Building Bazley's bound for ¹Σ⁺, ³Σ⁺ and ³Π in LiH₂³⁺ (line, R = 1.25 bohr)

Two electrons move in the continuum around fixed nuclei: Li, H(1) and H(2) lie on a line in that order, with spacing R, where R = 1.25. In atomic units Ĥ = h₁ + h₂ + 1/r₁₂, with h = −∇²/2 − 3/r_Li − 1/r_H(1) − 1/r_H(2). Energies omit the nuclear repulsion, 1/1.25 + 3/1.25 + 3/2.5 = 4.4. The point group is C∞v, of whose rotations about the z axis only multiples of 45° are used to sort the states. In each of the sectors ¹Σ⁺ (totally symmetric), ³Σ⁺ and ³Π (transforming like x), the levels are E₀ ≤ E₁ ≤ …, with each multiplet counted once. Which configurations carry the lower bound on E₀?

Bounds are rounded outwards (lower ones down, upper ones up). Gaps and percentages come from the printed numbers.

The states of h below −0.62 are counted by the eigenvalues above 1 of its Birman–Schwinger kernel. Expanding that in 1950 Sturmians, with a bound on the rest, shows that eigenvalue number 30 is at most 0.976, so there are only 29: 9×σ + 6×π + 3×δ + φ. Gaussian orbitals |i⟩ approximate those, and 4×σ + 2×π more, marked °, allow for correlation. Bounds on their residuals prove h ≥ Σ eᵢ|i⟩⟨i| − 0.62(1 − P), where P projects on all 37. These are the main ones used below, with their radius about the centre of charge, their mean inverse distance from each kind of centre (which shows where they sit) and their e:

orbital | √⟨r²⟩ | ⟨1/r_Li⟩ | ⟨1/r_H(1)⟩ | ⟨1/r_H(2)⟩ | e
1σ | 0.911 | 2.97 | 0.84 | 0.41 | −5.723
2σ | 1.24 | 0.84 | 1.45 | 0.86 | −3.018
1π | 1.61 | 0.82 | 0.69 | 0.43 | −2.136
3σ | 2.08 | 0.70 | 0.67 | 0.71 | −1.915
4σ | 2.1 | 0.74 | 0.58 | 0.73 | −1.812
2π | 2.4 | 0.50 | 0.54 | 0.52 | −1.368
5σ | 2.8 | 0.47 | 0.58 | 0.42 | −1.325
3π | 3.4 | 0.41 | 0.38 | 0.28 | −1.075
6σ | 4.1 | 0.38 | 0.32 | 0.26 | −0.967
7σ | 4.1 | 0.34 | 0.35 | 0.41 | −0.906
6π | 5.9 | 0.25 | 0.24 | 0.19 | −0.645
10σ° | 2.5 | 1.08 | 0.93 | 0.62 | −0.470
11σ° | 2.5 | 1.52 | 0.70 | 1.21 | −0.316
12σ° | 1.9 | 1.45 | 1.23 | 0.90 | −0.258
13σ° | 2.4 | 1.41 | 1.36 | 0.82 | −0.049
8π° | 2.7 | 1.18 | 0.70 | 0.38 | −0.006

Without repulsion a configuration has its bare energy, the sum of its e. A state with an electron outside P is only known to lie above −5.723 − 0.62 = −6.343, a ceiling on every bound from these orbitals. Bazley's projection restores part of the repulsion: by Cauchy–Schwarz, 1/r₁₂ is at least the operator that is (Q r₁₂ Q)⁻¹ on a set Q of configurations and 0 elsewhere, so that replacement lowers every level. A bound is set either by an eigenvalue of the matrix inside Q or by something left outside. Q starts from the lowest configuration. Each later step adds the lowest one outside if that holds the bound down, and otherwise the one that gains most at that step. The first few give a certificate: with their bare energies D on a diagonal and a rounded matrix M ≥ Q r₁₂ Q, completing squares in D + M⁻¹ − x leaves as many negative ones as there are eigenvalues below x. That is done with the exact M⁻¹ and shown rounded, without terms under 0.0005, and rounding M and x can leave it a little below the table's row for the same configurations. The conclusions use each table's last row, and not these short certificates.

¹Σ⁺ has 13·14/2 (σ⊗σ) + 8·9/2 (π⊗π) + 3·4/2 (δ⊗δ) + 1·2/2 (φ⊗φ) = 134 configurations. From above, 256 correlated Gaussians give −9.7466, which leaves 1.6994 to recover from bare (1σ)².

added to Q | its bare energy | bound set by | E₀ ≥ | recovered
(1σ)² | −5.723 − 5.723 = −11.446 | Q's matrix | −10.090 | 79.8%
1σ 4σ | −5.723 − 1.812 = −7.535 | Q's matrix | −10.069 | 81.0%
1σ 2σ | −5.723 − 3.018 = −8.741 | Q's matrix | −10.043 | 82.6%
1σ 11σ° | −5.723 − 0.316 = −6.039 | Q's matrix | −10.030 | 83.3%
1σ 13σ° | −5.723 − 0.049 = −5.772 | Q's matrix | −10.015 | 84.2%
1σ 7σ | −5.723 − 0.906 = −6.629 | Q's matrix | −10.002 | 85.0%
1σ 12σ° | −5.723 − 0.258 = −5.981 | Q's matrix | −9.987 | 85.9%
all 134 |  | Q's matrix | −9.882 | 92.0%

For the first three, with x = −10.047:

rows of M | rows of M⁻¹, to four decimals | diagonal of D + M⁻¹ − x
0.739  −0.170  −0.157 | 1.4198  0.1364  0.1660 | 0.0208
−0.170  2.136  −0.301 | 0.1364  0.4941  0.1070 | 3.0061
−0.157  −0.301  1.590 | 0.1660  0.1070  0.6656 | 1.9716

The quadratic form is about 3.006(v₂ + 0.045v₁ + 0.036v₃)² + 1.968(v₃ + 0.082v₁)² + 0.0014v₁². Outside Q nothing is below 1σ 3σ at −7.638, so E₀ ≥ −10.047, against the table's −10.043.

³Σ⁺ has 13·12/2 (σ⊗σ) + 8·7/2 (π⊗π) + 3·2/2 (δ⊗δ) = 109 configurations. From above, 256 correlated Gaussians give −8.0884, which leaves 0.6526 to recover from bare 1σ 2σ.

added to Q | its bare energy | bound set by | E₀ ≥ | recovered
1σ 2σ | −5.723 − 3.018 = −8.741 | Q's matrix | −8.151 | 90.4%
1σ 3σ | −5.723 − 1.915 = −7.638 | Q's matrix | −8.139 | 92.2%
2σ 3σ | −3.018 − 1.915 = −4.933 | Q's matrix | −8.133 | 93.2%
1σ 4σ | −5.723 − 1.812 = −7.535 | Q's matrix | −8.127 | 94.1%
2σ 10σ° | −3.018 − 0.470 = −3.488 | Q's matrix | −8.125 | 94.4%
2σ 6σ | −3.018 − 0.967 = −3.985 | Q's matrix | −8.122 | 94.9%
1σ 5σ | −5.723 − 1.325 = −7.048 | Q's matrix | −8.120 | 95.2%
all 109 |  | Q's matrix | −8.099 | 98.4%

For the first three, with x = −8.133:

rows of M | rows of M⁻¹, to four decimals | diagonal of D + M⁻¹ − x
1.695  −0.372  −0.223 | 0.6219  0.1115  0.0567 | 0.0139
−0.372  2.064  0.021 | 0.1115  0.5045  0.0059 | 0.9995
−0.223  0.021  2.404 | 0.0567  0.0059  0.4212 | 3.6212

The quadratic form is about 3.621(v₃ + 0.016v₁ + 0.002v₂)² + 1.000(v₂ + 0.111v₁)² + 0.0006v₁². Outside Q nothing is below 1σ 4σ at −7.535, so E₀ ≥ −8.133.

³Π has 13·8 (σ⊗π) + 8·3 (π⊗δ) + 3·1 (δ⊗φ) = 131 configurations. From above, 256 correlated Gaussians give −7.1792, which leaves 0.6798 to recover from bare 1σ 1π.

added to Q | its bare energy | bound set by | E₀ ≥ | recovered
1σ 1π | −5.723 − 2.136 = −7.859 | Q's matrix | −7.243 | 90.6%
1σ 3π | −5.723 − 1.075 = −6.798 | Q's matrix | −7.233 | 92.1%
1σ 8π° | −5.723 − 0.006 = −5.729 | Q's matrix | −7.227 | 93.0%
1σ 6π | −5.723 − 0.645 = −6.368 | Q's matrix | −7.221 | 93.9%
1σ 2π | −5.723 − 1.368 = −7.091 | Q's matrix | −7.218 | 94.3%
1π 4σ | −2.136 − 1.812 = −3.948 | Q's matrix | −7.215 | 94.7%
1π 3σ | −2.136 − 1.915 = −4.051 | Q's matrix | −7.213 | 95.0%
all 131 |  | Q's matrix | −7.193 | 98.0%

For the first three, with x = −7.228:

rows of M | rows of M⁻¹, to four decimals | diagonal of D + M⁻¹ − x
1.624  −0.388  −0.172 | 0.6450  0.0889  0.0755 | 0.0140
−0.388  3.192  −0.444 | 0.0889  0.3356  0.0824 | 0.7656
−0.172  −0.444  1.993 | 0.0755  0.0824  0.5266 | 2.0256

The quadratic form is about 2.026(v₃ + 0.037v₁ + 0.041v₂)² + 0.762(v₂ + 0.113v₁)² + 0.0015v₁². Outside Q nothing is below 1σ 2π at −7.091, so E₀ ≥ −7.228, against the table's −7.227.

Taking out of the full Q every configuration with an orbital of one symmetry lowers the bounds by:

orbitals | ¹Σ⁺ | ³Σ⁺ | ³Π
σ | 1.564 (to bare (1σ)²) | 0.642 (to bare 1σ 2σ) | 0.666 (to bare 1σ 1π)
π | 0.036 | 0.004 | 0.666 (to bare 1σ 1π)
δ | under 0.001 | under 0.001 | 0.003
φ | under 0.001 | unused | under 0.001

The full bounds took 20 s. In the vector that attains each (uncertified), the slack comes from the projected repulsion and from replacing h by e. Those two parts reach from the unrounded bound up to that vector's own true energy, and so need not add up to the gap to the Gaussians' upper bound. That gap is also given relative to the ionization energy (the ion's ground energy, from a separate trial function, less this level's upper bound: −5.721 + 9.746 = 4.025 for ¹Σ⁺, −5.721 + 8.088 = 2.367 for ³Σ⁺, −5.721 + 7.179 = 1.458 for ³Π).

sector | leading weights | true − projected repulsion | ⟨h₁ + h₂⟩ − bare | gap
¹Σ⁺ | (1σ)² 0.976, 1σ 2σ 0.010, 1σ 4σ 0.0054 | 1.6091 − 1.4722 = 0.1369 | 0.0166 | 0.1354 (3.4%)
³Σ⁺ | 1σ 2σ 0.974, 1σ 3σ 0.016, 1σ 4σ 0.0066 | 0.6139 − 0.6081 = 0.0058 | 0.0060 | 0.0106 (0.45%)
³Π | 1σ 1π 0.949, 1σ 2π 0.025, 1σ 3π 0.019 | 0.6255 − 0.6146 = 0.0109 | 0.0064 | 0.0138 (0.95%)